Spin-polarized electrons in a Landau level at ν = 2/5 with V₁ and V₃ repulsion: bounds in the thermodynamic limit

Spin-polarized electrons are restricted to a Landau level of the infinite plane, at filling ν = 2/5. Pairs of relative angular momentum m have the energies V₁ = 1 and V₃ = 1, and the others none. The magnetic length is 1. Bound e, the least energy per particle of a translation-invariant state.

Bounds are rounded outwards (lower ones down, upper ones up). Gaps come from the printed numbers.

Uniform Hartree–Fock has e₀ = 2ν Σ V_m = 1.6. Fourier components b_G of the local filling add Σ b_G² U(G)/(2ν), where U = 4 Σ V_m L_m(G²) exp(−G²/2) = (8 − 16 G² + 6 G⁴ − (2/3) G⁶) exp(−G²/2). These periodic states (the crystals are triangular), averaged over translations, bound e from above. Each shows its first shells with |b_G| > 0.002, with U at the unrounded G, and r collects the other shells and the rounding.
Stripes of wave number 1.25, G ≈ 1.25, 2.50, 3.75: e₀ + (5/4)·[2·0.303²·(−2.241) + 2·0.094²·(−0.896) + 2·0.062²·(−0.782) + r] ≤ 1.059, with r ≈ 0.0005.
Electron crystal, G ≈ 1.70, 2.95, 3.41: e₀ + (5/4)·[6·0.193²·(−0.983) + 6·0.048²·(−1.498) + 6·0.018²·(−1.242) + r] ≤ 1.296, with r ≈ −0.0004.
Two-electron bubbles, G ≈ 1.20, 2.09, 2.41: e₀ + (5/4)·[6·0.177²·(−2.237) + 6·0.012²·(−0.334) + 6·0.042²·(−0.719) + r] ≤ 1.001, with r ≈ −0.051.
Three-electron bubbles, G ≈ 0.98, 1.70, 1.97: e₀ + (5/4)·[6·0.174²·(−1.521) + 6·0.019²·(−0.983) + 6·0.047²·(−0.390) + r] ≤ 1.206, with r ≈ −0.032.

The pair projector on m has the Fourier transform 4π L_m(q²) exp(−q²/2), with Laguerre's L_m. A positive-definite interaction costs at least its Hartree energy less its self-energy, which for that projector is ν − (−1)^m per particle. Pairs with even m don't occur, so their energies can be changed freely, and the others can be lowered. So use any pair energies w_m with w_m ≤ V_m for odd m and P(x) = Σ w_m L_m(x) ≥ 0 for x = q² ≥ 0. Then e ≥ −(3/5) Σ_even w_m + (7/5) Σ_odd w_m.
With w₀, …, w₄ = 1.85, 1, 0.715, 0.372, 0.186, Σ w_m L_m(x) = 4.123 − 4.29 x + 2.947 x²/2! − 1.116 x³/3! + 0.186 x⁴/4!. An exact root count shows P ≥ 0, with local minima of 0.00022 at q ≈ 1.55 and 0.00022 at q ≈ 3.10. So e ≥ (−3/5)·2.751 + (7/5)·1.372 ≥ 0.270.

The table gives the best such bound, with w_m to six places, as more m are used. It also describes the dual optimum (uncertified): the rings where P = 0, which carry all its structure factor, and its pairs per particle in each channel, which would be 4/5 without correlations.
m ≤ | e ≥ | gap | first rings, q | pairs, m = 1, 3, … | time
0 | 0.000 | 167% | – | – | 7 ms
2 | 0.000 | 167% | – | – | 70 ms
4 | 0.270 | 122% | 1.55, 3.10 | 0.27, 0 | 0.3 s
6 | 0.270 | 122% | 1.55, 3.10 | 0.27, 0, 3.13 | 0.2 s
8 | 0.270 | 122% | 1.55, 3.10 | 0.27, 0, 3.13, 0.45 | 0.3 s
12 | 0.310 | 115% | 1.51, 2.77, 3.26 | 0.31, 0, 2.73, 0.52 | 0.3 s
20 | 0.320 | 114% | 1.50, 2.83, 3.36 | 0.32, 0, 2.59, 0.79 | 0.7 s
32 | 0.324 | 113% | 1.50, 2.77, 3.12 | 0.32, 0, 2.56, 0.83 | 1 s
So 0.324 ≤ e ≤ 1.001, with the lower bound from the row m ≤ 32, whose own certificate isn't printed. Gaps are shares of e₀ − 1.001 = 0.599, and include the trial state's error.

Other fillings, with m ≤ 20:
ν | e ≥ | e ≤ | best state tried
1/6 | 0.000 | 0 | Laughlin 1/5 with quasiholes
1/4 | 0.000 | 0.301 | electron crystal
1/3 | 0.062 | 0.708 | two-electron bubbles
1/2 | 0.746 | 1.526 | stripes of wave number 1.2